Do 6fσ and 6gσ cross in PO²²⁺?

An electron in ℝ³ has H = −½Δ − 15/r_A − 8/r_B in atomic units, with A and B fixed R apart. In ξ = (r_A+r_B)/R and η = (r_B−r_A)/R, the level 6fσ has axial angular momentum m = 0, 2 nodes in ξ and 3 nodes in η, and 6gσ has m = 0, one node in ξ and 4 nodes in η (the names are those of the united atom). Are their energies E(R) ever equal?

Bounds are rounded outwards (lower ones down, upper ones up). The column "apart by at least" and the percentage come from the printed bounds.

6fσ starts from charge 23's 6f as −529/72 − 1.866R². 3sσ, 4pσ, 5dσ and 6fσ never cross, so at large R they end at −25/2 (n = 3 on A), −225/32 (n = 4 on A), −9/2 (n = 5 on A) and −32/9 (n = 3 on B), 6fσ with parabolic numbers n₁ = 2, n₂ = 0. There it is about −32/9 − 15/R + 135/(8R²).
6gσ starts from charge 23's 6g as −529/72 − 0.8482R². 2sσ, 3pσ, 4dσ, 5fσ and 6gσ never cross, so at large R they end at −225/8 (n = 2 on A), −25/2 (n = 3 on A), −8 (n = 2 on B), −225/32 (n = 4 on A) and −9/2 (n = 5 on A), 6gσ with parabolic numbers n₁ = 1, n₂ = 3. There it is about −9/2 − 8/R − 8/R².
These series put 6fσ lower at small R and 6gσ lower at large R.

With E = −2p²/R², 2r_Ar_B(H−E) is the sum of X = −∂(ξ²−1)∂ + p²(ξ²−1) − 23Rξ on ξ > 1 and Y = −∂(1−η²)∂ + p²(1−η²) − 7Rη on |η| < 1. 6fσ pairs X's third eigenvalue α with Y's fourth β, and 6gσ the second with the fifth. As α + β grows with p and vanishes at the level, a level is above a trial energy exactly when its α + β > 0 there. On Laguerre and Legendre series, X and Y are diagonal plus a sum of squares. Dropping the squares beyond a cut gives exact floors under α and β, and zeroing the coefficients beyond it gives ceilings.
At R = 0.8 and p = 1.65, 6fσ has α ≤ −14.3 and β ≤ 13.7, so α + β ≤ −0.6; 6gσ has α ≥ −20.7 and β ≥ 21.5, so α + β ≥ 0.8. So 6fσ < −2(1.65/0.8)² < 6gσ.
At R = 1.3 and p = 2.8, 6fσ has α ≥ −14.8 and β ≥ 16.7, so α + β ≥ 1.9; 6gσ has α ≤ −25.0 and β ≤ 24.5, so α + β ≤ −0.5. So 6gσ < −2(2.8/1.3)² < 6fσ.
Hence they cross between 0.8 and 1.3. At 1.3, cuts at N Laguerre and L Legendre terms give:
N | L | 6gσ | 6fσ | apart by at least | time
4 | 6 | [−10.4, −9.3] | [−9.0, −8.5] | 0.3 | 5 ms
5 | 8 | [−9.584, −9.549] | [−8.686, −8.682] | 0.863 | 6 ms

Bisecting [0.8, 1.3], with cuts that enclose each level to 1/30 of their difference before rounding:
R | 6fσ | 6gσ | lower | N, L (each the larger of the two levels')
1 | [−8.87, −8.86] | [−8.76, −8.75] | 6fσ | 5, 9
1.2 | [−8.77, −8.76] | [−9.36, −9.35] | 6gσ | 5, 9
1.1 | [−8.84, −8.82] | [−9.09, −9.08] | 6gσ | 5, 9
1.05 | [−8.855, −8.852] | [−8.929, −8.927] | 6gσ | 5, 9
1.02 | [−8.864, −8.863] | [−8.828, −8.826] | 6fσ | 6, 9
1.04 | [−8.858, −8.856] | [−8.895, −8.894] | 6gσ | 6, 9
1.03 | [−8.86006, −8.86005] | [−8.86073, −8.86070] | 6gσ | 6, 10
1.025 | [−8.863, −8.861] | [−8.844, −8.843] | 6fσ | 6, 10
1.028 | [−8.8608, −8.8606] | [−8.8540, −8.8539] | 6fσ | 6, 10
A crossing lies in [1.028, 1.03], a range of 0.19%. The product RE falls as R grows, by the virial theorem, so the energy there is between 1.03×(−8.8601)/1.028 ≥ −8.878 and 1.028×(−8.8606)/1.03 ≤ −8.843, using long cuts for 6fσ's floor at 1.03 and its ceiling at 1.028.

There, uncertified, 6fσ has kinetic energy 8.53, ⟨ξ⟩ = 2.09 and ⟨η⟩ = −0.13 in its eigenfunctions of X and Y, and 6gσ has 12.36, 1.84 and −0.09, so the slopes differ by 3.83/1.03 ≈ 3.7. Both have m = 0, yet the non-crossing rule fails, because α is a further conserved quantity: about −14.9 for 6fσ and −22.7 for 6gσ.

Since RE falls, on a stretch [x, y] the difference 6fσ − 6gσ is at least (y × 6fσ's floor at y − x × 6gσ's ceiling at x)/y:
on [2.16, 2.5], (2.16×9.6 − 2.5×7.5)/2.5 ≥ 0.794;
on [1.76, 2.16], (1.76×9.8 − 2.16×7.8)/2.16 ≥ 0.185;
on [1.53, 1.76], (1.53×9.7 − 1.76×8.3)/1.76 ≥ 0.132;
on [1.38, 1.53], (1.38×9.6 − 1.53×8.5)/1.53 ≥ 0.158;
on [1.3, 1.38], (1.3×9.5 − 1.38×8.7)/1.38 ≥ 0.249.
That excludes a crossing from 1.3 to 2.5.